Rydberg blockade on a 10-site patch of the honeycomb lattice, at detuning Δ = 6

10 atoms sit on a triangular grid of spacing 1 (dots are empty):
 .   .   .   1   .
   .   .   2   .   .
 .   .   .   3   .
   .   4   5   .   .
 6   7   .   8   9
   .   .   .   .  10
A radius of 1.9 blockades 18 pairs: 1–2, 1–3, 2–3, 2–5, 3–4, 3–5, 3–8, 4–5, 4–6, 4–7, 4–8, 5–7, 5–8, 5–9, 6–7, 8–9, 8–10, 9–10. No such pair may be doubly excited. In units of half the Rabi frequency, H = −Σ σˣᵢ − Δk on the allowed configurations, where k counts excited atoms and Δ = 6. Bound the lowest energy E₀.

Bounds, including those on Hψ/ψ, ⟨k⟩ and the cliques' levels, are rounded outwards (lower ones down, upper ones up) unless marked ≈. Widths come from the printed bounds.

Keeping the blockade only inside the cliques {1,2,3}, {4,5,7}, {6}, {8,9,10} enlarges the space, which can only lower the energy. Each clique is then a superatom whose drive grows as √size, with lowest level −(6 + √(36 + 4×3))/2 > −6.465 and −(6 + √(36 + 4×1))/2 > −6.163, so E₀ ≥ −3×6.465 − 6.163 = −25.558.

Off-diagonal elements are ≤ 0, so E₀ ≥ min Hψ/ψ for any ψ > 0 (Barta). The N(k) configurations with k excitations leave at most F(k) atoms free to be excited. Take ψ = 2.5ᵏ. Then Hψ/ψ (last column) is lowest for an excited set that leaves the most free:
k | N | such a set | its free atoms | F | −k/2.5 − 6k − 2.5F ≥
0 | 1 | {} | {1…10} | 10 | −25
1 | 10 | {1} | {4…10} | 7 | −23.9
2 | 27 | {1,6} | {5,8,9,10} | 4 | −22.8
3 | 23 | {1,5,6} | {10} | 1 | −21.7
4 | 1 | {1,5,6,10} | {} | 0 | −25.6
So this ψ gives E₀ ≥ −25.60. From above, ψ = 34ᵏ weights the rows by N×1156ᵏ, mostly k = 3 (1.951%) and k = 4 (98.047%). The unrounded weights give ⟨k⟩ ≥ 3.980, so E₀ ≤ −(6 + 2/34)⟨k⟩ ≤ −24.11.

Now let ψ be any function of k. Barta gives E₀ ≥ −24.71 if every ratio r(k) = ψ(k+1)/ψ(k) has F(k)r(k) ≤ 24.71 − 6k − k/r(k−1). Rounding each down:
  r(0) = 24.71/10 → 2.471
  r(1) = (24.71 − 6 − 1/2.471)/7 → 2.615
  r(2) = (24.71 − 12 − 2/2.615)/4 → 2.986
  r(3) = (24.71 − 18 − 3/2.986)/1 → 5.705
and finally 24.71 − 24 − 4/5.705 ≈ 0.0089 ≥ 0. This is a tridiagonal eigenproblem with squared off-diagonals (k+1)F(k) = 10, 14, 12, 4. Rayleigh's upper bound replaces F(k) by its mean (k+1)N(k+1)/N(k), giving 10, 2²×27/10 ≈ 10.8, 3²×23/27 ≈ 7.67, 4²×1/23 ≈ 0.696.

Or each excited atom brings its own factor:
atoms | neighbours | factor | true occupation ≈
1, 6, 10 | 1: {2,3} | 5.53 | 0.97
2, 7, 9 | 2: {1,3,5} | 0.51 | <0.0001
3, 4, 8 | 3: {1,2,4,5,8} | 0.36 | <0.0001
5 | 5: {2,3,4,7,8,9} | 5.53 | 0.97
Of the 62 configurations, none is worse than the first of these three:
  none excited, all free: −4×5.53 − 3×0.51 − 3×0.36 ≥ −24.730
  {1,5,6,10} excited, none free: −24 − 4/5.53 ≥ −24.724
  {2,7,8} excited, none free: −18 − 2/0.51 − 1/0.36 ≥ −24.700
So E₀ ≥ −24.730, against −25.60 with one factor.

Barta's and Rayleigh's bounds, each optimized separately, with parameters counted after symmetry and widths relative to the 0.649756 that driving provably gains below −24:
  ψ(k), from the two tridiagonal eigenvalues (4 parameters): [−24.7022, −24.1273], 88%
  a factor per excited atom (4 parameters): [−24.7233, −24.6497], 11%
  × a function of k (7 parameters): [−24.6529, −24.6497], 0.49%
  × a factor per free atom (10 parameters): [−24.649854, −24.649755], 0.015%
  × pair factors at distance 2 in the blockade graph (12 parameters): [−24.649815, −24.649756], 0.0091%
  eigenvector (all 62 configurations): [−24.649757, −24.649756]

With 12 parameters, the ψ found by minimizing ⟨H⟩ has min Hψ/ψ ≈ −25.48, while Barta's best ψ has ⟨H⟩ ≈ −24.649746.

Eigenvectors also give E₀ ≥ −23.6766 at Δ = 5.75 and −25.625 at 6.25. By concavity in Δ, the ground state's ⟨k⟩ lies between 4(24.649756 − 23.6766) = 3.892624 and 4(25.625 − 24.649756) = 3.900976. So a measurement finds the one maximum independent set with probability ≥ ⟨k⟩ − 3 ≥ 0.892624 (numerically 0.90).